Particular solutions in a notched heptagon

The vertices are A(3, 0), B(8, 3), C(8, 4), D(3, 6), E(1, 4), F(5, 4) and G(0, 1), anticlockwise. Enclose the lowest eigenvalues of the continuum −∇² with hard walls.

Bounds are rounded outwards (lower ones down, upper ones up), and the relative error ε is rounded up.

In polar coordinates about a corner, with θ = 0 on the next side and continuous across the polygon, write [ν] = J_ν(1.37r) sin νθ. If ν is a multiple of 180°/angle, this vanishes on both adjacent sides. The sum u of the terms below solves −∇²u = 1.37²u exactly, and is fitted to be small on the walls. Every fit starts from an accurate finite-element estimate of the level.

corner | angle | terms | r, θ at (5, 2.5) | value there
A | 130.60° | 0.2[1.378] + 0.07[2.756] | 3.202, 20.4° | 0.0226
B | 120.96° | −0.09[1.488] + 0.02[2.976] | 3.041, 99.5° | −0.0134
C | 111.80° | 0.12[1.610] − 0.23[3.220] | 3.354, 48.4° | −0.0383
D | 113.20° | 0.09[1.590] − 0.3[3.180] | 4.031, 74.7° | 0.0546
E | 45° | −0.04[4] | 4.272, −20.6° | 0.0148
F | 329.04° | 0.8[0.547] + 0.92[1.094] + 0.58[1.641] + 0.07[2.188] + 0.44[2.735] + 0.92[3.282] + 0.38[3.829] | 1.500, 59.0° | 0.9644
G | 49.40° | −0.14[3.644] | 5.220, 35.1° | −0.0003

side | u at its midpoint, corner by corner | proved bound on its size along the side
AB | 0.046 − 0.048 + 0.005 − 0.034 + 0.015 = −0.016 | 0.032
BC | 0.001 − 0.020 − 0.003 + 0.073 − 0.019 = 0.032 | 0.033
CD | −0.017 + 0.001 − 0.010 + 0.011 − 0.011 = −0.026 | 0.039
DE | −0.028 − 0.016 + 0.047 − 0.048 + 0.034 = −0.011 | 0.022
EF | −0.0573 + 0.0187 − 0.0056 + 0.0033 + 0.0365 = −0.0044 | 0.0067
FG | 0.0556 + 0.0075 + 0.0498 − 0.1148 = −0.0019 | 0.020
GA | −0.005 + 0.023 + 0.078 − 0.008 − 0.102 = −0.014 | 0.040

On the disc of radius 1.1 about (5, 2.5), the angular mean of u is 1.004 J₀(1.37r), whose square integrates to 1.004²π×1.1²(J₀² + J₁²), with J₀ = 0.508 and J₁ = 0.559 at the rim. So ‖u‖ ≥ 1.47. Then ε = (wall maximum)√area/‖u‖ ≤ 0.040√22.5/1.47 ≤ 0.13, and Moler–Payne puts a level between 1.37²/(1 ± ε), in [1.66, 2.16]. It is λ₁, since finite elements prove λ₂ ≥ 2.46. Longer sums, with the wavenumber refitted, give:

terms | relative error ε | lower | upper | time
24 | 0.055 | 1.77 | 1.99 | 0.6 s
32 | 0.016 | 1.847 | 1.909 | 0.7 s
40 | 0.0078 | 1.863 | 1.893 | 0.8 s
48 | 0.0028 | 1.872 | 1.883 | 1.0 s

With one corner left out and all 40 terms placed at the others, ε is useless without F (ν = 0.547), 0.046 without A (ν = 1.378), 0.017 without B (ν = 1.488), 0.016 without C (ν = 1.610), 0.0097 without D (ν = 1.590), 0.0071 without E (ν = 4) and 0.0059 without G (ν = 3.644).

Higher levels are enclosed in the same way, and numbered by finite-element bounds on their neighbours.

level | the one before ≤ | the next ≥ | ε, 48 terms | enclosure
2 | 1.88 | 3.56 | 0.0039 | 2.488 to 2.508
3 | 2.50 | 4.45 | 0.0017 | 3.613 to 3.626
4 | 3.62 | 5.03 | 0.0025 | 4.515 to 4.539